Blume–Emery–Griffiths model on the hcp lattice, with J₁, J₁′, J₂, K₁, h and D

The infinite hcp lattice consists of the integer points (x, y, z) with x − y ≡ 0 mod 3 for even z and x − y ≡ 1 mod 3 for odd z, with metric R² = x² + xy + y² + 2z². Each site has a spin S = 0 or ±1, and H = Σ J SᵢSⱼ + Σ K Sᵢ²Sⱼ² + Σ D Sᵢ² − Σ h Sᵢ, counting each pair once, with couplings labelled by symmetry class.

class | R² | example | pairs per site
1 | 3 | (0,0,0) to (1,1,0), Δz = 0 | 3
1′ | 3 | (0,0,0) to (1,0,1), Δz = ±1 | 3
2 | 6 | (0,0,0) to (0,2,1) | 3

Bound the ground-state energy per site, E₀, for (J₁, J₁′, J₂, K₁, h, D) = (8, 5, −2, 5, 6, 1), (4, −1, 1, 3, 37, 7) and (10, 9, 4, 9, 89, 1).

With spatial averages M = ⟨S⟩, Q = ⟨S²⟩, C = ⟨SᵢSⱼ⟩ and X = ⟨Sᵢ²Sⱼ²⟩, the energy per site is E = 3J₁C₁ + 3J₁′C₁′ + 3J₂C₂ + 3K₁X₁ − hM + DQ. An inequality that holds in every state of a small cluster can be averaged over all the cluster's symmetry images. That makes it a linear constraint on these moments in any configuration, periodic or not. Below, a, b, c, … are the values on a cluster's sites, in order, and brackets give the classes of their pairs. Each step adds a constraint that the last optimum violates, and minimizes E again. The steps were picked from a wider search, with the final certificate known.

For (8, 5, −2, 5, 6, 1), E = −6M + Q + 24C₁ + 15C₁′ − 6C₂ + 15X₁. Term by term, E ≥ −51 at the moments (M, Q, C₁, C₁′, C₂, X₁) = (1, 0, −1, −1, 1, 0).
On the site a (0,0,0), the integer N = a has ⟨N⟩ = M and ⟨N²⟩ = Q, so N(N−1) ≥ 0 gives L₁ = −M + Q ≥ 0. It was −1 at the last optimum; now linear programming gives E ≥ −50 at (1, 1, −1, −1, 1, 0).
On (0,0,0), (1,0,1) [in class 1′], (a+b)(a+b−1) ≥ 0 gives L₂ = −M + Q + C₁′ ≥ 0. It was −1; now E ≥ −44 at (0, 1, −1, −1, 1, 0).
On (0,0,0), (1,1,0) [in class 1], ab + a²b² ≥ 0 in all 3² states, so L₃ = C₁ + X₁ ≥ 0. It was −1; now E ≥ −29 at (0, 1, −1, −1, 1, 1).
On the regular tetrahedron a (2,−1,0), b (0,0,0), c (1,1,0), d (1,0,1) [ab, ac, bc in class 1; ad, bd, cd in 1′], N = a+b+c+d has ⟨N⟩ = 4M and ⟨N²⟩ = 4Q + 6C₁ + 6C₁′, so N(N−1) ≥ 0 gives L₄ = −2M + 2Q + 3C₁ + 3C₁′ ≥ 0. It was −4; now E ≥ −17 at (−1/2, 1, 0, −1, 1, 0).
On the sites of L₃, −a² − b² + a²b² ≥ −1 in all 3² states, so L₅ = 1 − 2Q + X₁ ≥ 0. It was −1; now E ≥ −29/2 at (−1, 1/2, 0, −1, 1, 0).
On (0,0,0), (0,2,1) [in class 2], (a−b)(a−b−1) ≥ 0 gives L₆ = Q − C₂ ≥ 0. It was −1/2; now E ≥ −13 at (−1, 1, −1, −1/3, 1, 1).
On (0,0,0), (1,1,0), (0,2,1) [ab in 1; bc in 1′; ac in 2], a² + c² + ab − 2ac − bc ≥ 0 in all 3³ states, so L₇ = 2Q + C₁ − C₁′ − 2C₂ ≥ 0. It was −2/3; now E ≥ −62/5 at (−1, 4/5, −3/5, −3/5, 4/5, 3/5).
On the regular tetrahedron a (2,−1,0), b (0,0,0), c (1,1,0), d (1,0,1), add these lines, whose means follow the arrows:
  −(a² + b² + c²) → −3Q
  ab + ac + bc → 3C₁
  ad + bd + cd → 3C₁′
  a²b² + a²c² + b²c² → 3X₁
Over 3⁴ states the least sum is −2, so L₈ = 2 − 3Q + 3C₁ + 3C₁′ + 3X₁ ≥ 0. It was −11/5; now E ≥ −61/9 at (2/9, 5/9, −1/9, −1/9, 5/9, 1/9).
On (0,0,0), (1,1,0), (−1,2,0) [all pairs in class 1], −a² − b² − c² + a²b² + a²c² + b²c² ≥ −1 in all 3³ states, so L₉ = 1 − 3Q + 3X₁ ≥ 0. It was −1/3; now E ≥ −13/2 at (0, 1/2, −1/6, −1/6, 1/2, 1/6).
The certificate is E + 13/2 = 4L₃ + 3L₄ + L₆ + (5/2)L₇ + (17/6)L₈ + (5/6)L₉, in which no term is negative. From above, a search of periodic cells suggests S = −1 at (0,0,0), (0,2,1); S = +1 at (3,0,0), (1,0,1); otherwise S = 0, with periods (0,0,2), (2,2,0), (−2,4,0) (8-site cell). Per cell SᵢSⱼ sums to −4 over 24, −4 over 24 and 12 over 24 pairs, which matches the optimum, so E₀ = −13/2.
Relative to the ordering energy (a uniformly random configuration’s energy minus this one’s), 22/3 + 13/2 = 83/6, the gap went 322%, 314%, 271%, 163%, 76%, 58%, 47%, 43%, 2.0%, 0, and dropping one constraint reopens it to 23% (L₃), 54% (L₄), 1.2% (L₆), 18% (L₇), 43% (L₈) or 2.0% (L₉). For general couplings the multipliers are 3J₂ + 3K₁ − h + D on L₃, h/2 on L₄, 3J₁′ + 3K₁ + D − 3J₁ − h on L₆, (3J₁ − 3J₁′ − 3J₂ − 3K₁ + h − D)/2 on L₇, (3J₁ + 3J₁′ − 3J₂ − 3K₁ − 2h − D)/6 on L₈ and (3K₁ + 4h − 3J₁ − 3J₁′ − 3J₂ − D)/6 on L₉. Varying h alone, the proof holds for 19/4 ≤ h ≤ 7.

For (4, −1, 1, 3, 37, 7), E = −37M + 7Q + 12C₁ − 3C₁′ + 3C₂ + 9X₁. With L₁ to L₉, E ≥ −39 at (1, 1, −1, 1, −1, 1).
On the sites of L₃, (a+b−1)(a+b−2) ≥ 0 gives L₁₀ = 1 − 3M + Q + C₁ ≥ 0. It was −2; now E ≥ −59/3 at (4/9, 4/9, −1/9, 1, −1, 1/9).
On the sites of L₆, (a+b−1)(a+b−2) ≥ 0 gives L₁₁ = 1 − 3M + Q + C₂ ≥ 0. It was −8/9; now E ≥ −17 at (4/9, 4/9, −1/9, 1, −1/9, 1/9).
On the sites of L₃, (a+b)(a+b−1) ≥ 0 gives L₁₂ = −M + Q + C₁ ≥ 0. It was −1/9; now E ≥ −33/2 at (1/2, 1/2, 0, 1, 0, 1/6).
On the sites of L₉, (a+b+c−1)(a+b+c−2) ≥ 0 gives L₁₃ = 2 − 9M + 3Q + 6C₁ ≥ 0. It was −1; now E ≥ −15 at (2/3, 2/3, 1/3, 1, 1/3, 1/3).
On the sites of L₈, add:
  2d − (a + b + c) → −M
  2d² − (a² + b² + c²) → −Q
  ab + ac + bc → 3C₁
  −2(ad + bd + cd) → −6C₁′
  a²b² + a²c² + b²c² → 3X₁
Over 3⁴ states the least sum is −2, so L₁₄ = 2 − M − Q + 3C₁ − 6C₁′ + 3X₁ ≥ 0. It was −10/3; now E ≥ −40/3 at (2/3, 2/3, 1/3, 4/9, 1/3, 1/3).
On the tetrahedron a (0,0,0), b (1,1,0), c (−1,2,0), d (1,0,1) [ab, ac, bc in 1; ad, bd in 1′; cd in 2], N = a+b+c+d has ⟨N⟩ = 4M and ⟨N²⟩ = 4Q + 6C₁ + 4C₁′ + 2C₂, so (N−2)(N−3) ≥ 0 gives L₁₅ = 3 − 10M + 2Q + 3C₁ + 2C₁′ + C₂ ≥ 0. It was −1/9; now E ≥ −313/24 at (2/3, 2/3, 13/36, 11/24, 1/3, 1/3).
On the sites of L₃, −ab + a²b² ≥ 0 in all 3² states, so L₁₆ = −C₁ + X₁ ≥ 0. It was −1/36; now E ≥ −13 at (2/3, 2/3, 1/3, 4/9, 4/9, 1/3).
The certificate is E + 13 = L₁ + (1/2)L₁₃ + (3/2)L₁₄ + 3L₁₅ + (9/2)L₁₆. Take S = 0 where y ≡ 0 mod 3; otherwise S = +1 (6-site cell). Per cell SᵢSⱼ sums to 6 over 18, 8 over 18 and 8 over 18 pairs, which matches the optimum, so E₀ = −13.
Relative to the ordering energy, 26/3 + 13 = 65/3, the gap went 120%, 31%, 18%, 16%, 9.2%, 1.5%, 0.19%, 0, and dropping one constraint reopens it to 0.19% (L₁), 9.2% (L₁₄), 1.5% (L₁₅) or 0.19% (L₁₆). Dropping just L₁₃ costs nothing. The simpler choice of S = +1 where x + y + z ≡ 0 mod 2; otherwise S = 0 (4-site cell) has moments (1/2, 1/2, 1/6, 1/3, 0, 1/6), so the certificate's nonzero term is L₁₅ = 1/6, and it lies 3·(1/6) = 1/2 above the lower bound.

For (10, 9, 4, 9, 89, 1), E = −89M + Q + 30C₁ + 27C₁′ + 12C₂ + 27X₁. With L₁ to L₁₆, E ≥ −101/3 at (1/3, 2/3, 1/9, −1/3, −2/3, 1/3).
On (0,0,0), (1,1,0), (1,0,1) [ab in 1; ac, bc in 1′], (a+b+c−1)(a+b+c−2) ≥ 0 gives L₁₇ = 2 − 9M + 3Q + 2C₁ + 4C₁′ ≥ 0. It was −1/9; now E ≥ −5335/159 at (52/159, 2/3, 4/53, −16/53, −109/159, 1/3).
On a (0,0,0), b (1,1,0), c (−1,2,0), d (1,0,1), e (0,2,1) [ab, ac, bc, de in 1; ad, bd, be, ce in 1′; ae, cd in 2], N = a+b+c+d+e has ⟨N⟩ = 5M and ⟨N²⟩ = 5Q + 8C₁ + 8C₁′ + 4C₂, so (N−2)(N−3) ≥ 0 gives L₁₈ = 6 − 25M + 5Q + 8C₁ + 8C₁′ + 4C₂ ≥ 0. It was −180/53; now E ≥ −82/3 at (1/3, 1/3, 0, 0, 1/6, 0).
On the regular octahedron a (0,0,0), b (1,1,0), c (−1,2,0), d (1,0,1), e (−1,1,1), f (0,2,1) [ab, ac, bc, de, df, ef in 1; ad, ae, bd, bf, ce, cf in 1′; af, be, cd in 2], N = a+b+c+d+e+f has ⟨N⟩ = 6M and ⟨N²⟩ = 6Q + 12C₁ + 12C₁′ + 6C₂, so (N−2)(N−3) ≥ 0 gives L₁₉ = 1 − 5M + Q + 2C₁ + 2C₁′ + C₂ ≥ 0. It was −1/6; now E ≥ −26 at (1/2, 1/2, 1/6, 1/6, 1/3, 1/6).
The certificate is E + 26 = (21/2)L₁ + 9L₉ + (3/4)L₁₃ + (3/4)L₁₇ + L₁₈ + 8L₁₉. Take S = +1 where y + 2z ≡ 0, 1 mod 4; otherwise S = 0 (8-site cell). Per cell SᵢSⱼ sums to 4 over 24, 4 over 24 and 8 over 24 pairs, which matches the optimum, so E₀ = −26.
Relative to the ordering energy, 38/3 + 26 = 116/3, the gap went 20%, 20%, 3.4%, 0, and dropping one constraint reopens it to 7.2% (L₉), 1.2% (L₁₃), 0.65% (L₁₇), 0.57% (L₁₈) or 3.4% (L₁₉). Dropping just L₁ costs nothing. As C₁ = 1/6 − (1/4)L₁ + (1/6)L₁₃ − (1/4)L₁₈ + L₁₉, any configuration within ε of E₀ has 1/6 − (1/4)ε ≤ C₁ ≤ 1/6 + (2/9)ε.

The searches whose results were kept took 0.5 s.